Quantum free energy of a double well with a promoting mode at T = 1

With ħ and Boltzmann's constant 1, H = (p_x² + p_y²)/2 + V on the whole plane, and V = −2x² + 2y² + (1/4)(x² − (1/4)y)² + (1/4)x⁴. Bound F = −T ln Z, where Z = tr e^(−H/T).

Bounds are rounded outwards (lower ones down, upper ones up), and the gaps between them come from the printed numbers, unless stated otherwise.

Expanded, V = (1/2)x⁴ − (1/8)x²y − 2x² + (129/64)y².

Take a Gaussian state centred at 0 with covariances [5/6, 0; 0, 1/3] in position and [8/7, 0; 0, 9/7] in momentum. By Wick, ⟨x⁴⟩ = 25/12, ⟨x²y⟩ = 0, ⟨x²⟩ = 5/6 and ⟨y²⟩ = 1/3, so ⟨H⟩ = 17/14 + 25/24 − 5/3 + 43/64 = 565/448. The covariances' product has eigenvalues (n + ½)² = 3/7, 20/21, and those Bose occupations give the entropy S = Σ[(n + 1)ln(n + 1) − n ln n] ≈ 1.3826. Any state has ⟨H⟩ − TS ≥ F (Gibbs–Bogoliubov), so F ≤ −0.1214.

Oscillator states |n,m⟩ of frequencies 9/8 and 2 have ⟨H⟩ ≈ 0.59259n² − 0.62269n + 2.0078m + 0.69256, whose lowest values are 0.662, 0.693, 1.818, 2.670, 2.700, 3.825. By Peierls's inequality their Boltzmann factors sum to at most Z, so all those with n, m ≤ 17 together give F ≤ −0.3218.

From below, V = (1/4)x² + 2y² − (9/32)y − 81/32 + P with P = (1/4)(x² − (1/4)y − 9/4)² + (1/4)(x² − 9/4)² ≥ 0. Dropping P lowers every level, and leaves a harmonic well with floor −20817/8192 at (0, 9/128) and ω² = 1/2, 4. The floor plus Σ T ln(2 sinh(ω/2T)), about −2.54114 − 0.32583 + 0.85459, gives F ≥ −2.0124.

Golden–Thompson, tr e^(A+B) ≤ tr e^A e^B, puts F above its classical value: Z ≤ (T/2π) ∫e^(−V/T). The first factor is 0.15915, and interval arithmetic puts the integral at most 18.55, so F ≥ −1.0826.

Jensen's inequality for paths about their centroid (Feynman–Hibbs) smears V with variance 1/(12T) = 1/12 into (1/2)x⁴ − (1/8)x²y − (7/4)x² + (129/64)y² − (1/96)y + 3/256. The same formula then bounds Z from below, with an integral of at least 12.328, so F ≤ −0.6739.

Another split, picked for its gap in a larger basis, is V = 3x² + 2y² − (5/8)y − 25/2 + P with P = (1/4)(x² − (1/4)y − 5)² + (1/4)(x² − 5)². Now keep P, and let Π project on the harmonic well's states of few quanta. The levels of ΠHΠ bound F from above. Replacing P by the smaller PΠ(ΠPΠ)⁻¹ΠP (Bazley–Fox) bounds it from below, and changes only finitely many harmonic levels, so the rest sum exactly. Gaps are relative to the estimated mean energy above V's minimum, Δ ≈ 2.79.
quanta | states | F ≥ | F ≤ | gap/Δ | time
1 | 3 | −7.232 | 0.788 | 287% | <0.01 s
2 | 6 | −5.394 | 0.228 | 202% | <0.01 s
4 | 15 | −1.974 | −0.451 | 55% | <0.01 s
6 | 28 | −0.757 | −0.673 | 3.0% | <0.01 s
8 | 45 | −0.6997 | −0.6950 | 0.17% | <0.01 s
12 | 91 | −0.697983 | −0.697900 | 0.0030% | 0.03 s
16 | 153 | −0.6979670 | −0.6979648 | 7.9×10⁻⁵% | 0.05 s
22 | 276 | −0.6979666 | −0.6979665 | 3.6×10⁻⁶% | 0.2 s
With 45 states the first levels lie in [0.143, 0.145], [0.372, 0.376], [1.948, 1.955], [2.169, 2.172], [2.374, 2.378], [3.30, 3.32]. With the first split, 45 states would leave an unrounded gap of 5.6% of Δ. That split's harmonic bound beats the first row's lower bound.

These are the bounds on F over a range of temperatures, with each simple method's parameters chosen anew.
T | harmonic: F ≥ | classical: F ≥ | 276 states | Gaussian: F ≤ | Peierls: F ≤ | Hibbs: F ≤
2 | −4.421 | −2.910 | [−2.708, −2.707] | −2.051 | −2.322 | −2.702
1 | −2.013 | −1.083 | [−0.698, −0.697] | −0.121 | −0.321 | −0.673
1/2 | −1.258 | −0.827 | [−0.119, −0.118] | 0.290 | 0.258 | 0.002
1/4 | −1.030 | −1.061 | [0.059, 0.060] | 0.303 | 0.304 | 0.507